Quantum bond vibrations in the cation of decapentaene, C₁₀H₁₂⁺

In a Su–Schrieffer–Heeger model without Coulomb terms, 9 π electrons in all, each of spin ½, move on 10 carbon atoms, bonded along 1–2–3–4–5–6–7–8–9–10. The one-electron matrix h has −t on each of the 9 bonds, and each t is the coordinate of its own untruncated oscillator, with the potential (t − 1)²/κ and the quantum ω. In units of an unstrained bond's hopping, κ = 1 and ω = 0.05. Enclose the ground energy E, counted from the free oscillators' zero-point energy.

Bounds are rounded outwards (lower ones down, upper ones up), and both terms of a bond's energy are rounded so as to lower it. The tables' gaps come from the printed numbers.

At t = 1, det(x + h) = (x⁵ − x⁴ − 4x³ + 3x² + 3x − 1)(x⁵ + x⁴ − 4x³ − 3x² + 3x + 1). The occupied Hückel levels are −1.919, −1.683, −1.310, −0.831, −0.285, the last singly, which before rounding give −11.769. A Lewis structure that doubles 1–2, 3–4, 5–6, 7–8, at t = 2, gives E ≤ −4·3 = −12.

At any geometry the electrons' energy is at least −tr|X| − μ, with X = h − μ, and tr|X| ≤ tr(A + XA⁻¹X)/2 for every matrix A > 0. That is quadratic in the t's, so H lies above a set of softened harmonic oscillators. For μ = 0 and a diagonal A, each atom adds −A/2. A bond gains −ct², with c the mean of 1/A on its two atoms, and its ground energy is −c/(1 − κc) + (ω/2)(√(1 − κc) − 1).
A = 2.3, as in McClelland's bound, gives E ≥ −10·1.15 − 9(0.7693 + 0.0063) = −18.4804. Better, take A = 1.9 on the two atoms with one bond and 2.4 on the eight atoms with two bonds:
two bonds of type 1–2: c = 215/456, 1 − κc = 241/456, energy −0.8922 − 0.0069
seven bonds of type 2–2: c = 5/12, 1 − κc = 7/12, energy −0.7143 − 0.006
So E ≥ −(2·1.9 + 8·2.4)/2 − 2·0.8991 − 7·0.7203 = −18.3403.

From above, relaxing the bonds to t = 1 + κp, with p the bond order, moves the levels to −3.12, −2.76, −2.20, −1.50, −0.58, at an elastic cost of 3.993. From the unrounded levels, that determinant gives E ≤ −15.726, and mixing in states with one phonon and one electron–hole pair gives E ≤ −15.746 (20 ms). The tables give upper minus lower bound relative to the upper bound's gain over Hückel, here 3.977. The choice A = |X|, with μ at the Fermi level, makes the inequality exact at one geometry, but here μ lies on the half-filled level, so |X| is singular. The first two rows are worked above, and the last bound is a separate certificate with a full matrix A.
A | E ≥ | gap
a number | −18.4804 | 69%
by number of bonds | −18.3403 | 65%
optimized (0.1 s) | −16.049 | 7.6%

The optimized A leaves frequencies of 0.05, 0.21, 0.31, 0.38, 0.52, 0.68, 0.72, 0.75, 0.76 times ω. Against the determinant it loses 0.323, 64% of that in the potential's minimum and 36% in zero-point energy, while the phonon admixture gains 0.020. Uncertified:
bonds | relaxed t | mean t in the lower bound
1–2, 9–10 | 1.86 | 1.86
2–3, 8–9 | 1.47 | 1.46
3–4, 7–8 | 1.70 | 1.69
4–5, 6–7 | 1.59 | 1.58
5–6 | 1.64 | 1.63

one change | range of relaxed t | E ≥, optimized A | E ≤ | gap
ω = 0.03 | as above | −16.003 | −15.738 | 6.7%
ω = 0.3 | as above | −16.567 | −15.834 | 18%
ω = 0.5 | as above | −16.918 | −15.891 | 25%
ω = 1 | as above | −17.697 | −16.004 | 40%
κ = 0.1 | 1.05 to 1.08 | −12.219 | −12.164 | 14%
κ = 0.2 | 1.11 to 1.16 | −12.644 | −12.560 | 11%
κ = 0.3 | 1.16 to 1.25 | −13.067 | −12.956 | 9.4%
κ = 1.2 | 1.54 to 2.04 | −16.924 | −16.549 | 7.8%
κ = 1.5 | 1.65 to 2.32 | −18.255 | −17.756 | 8.3%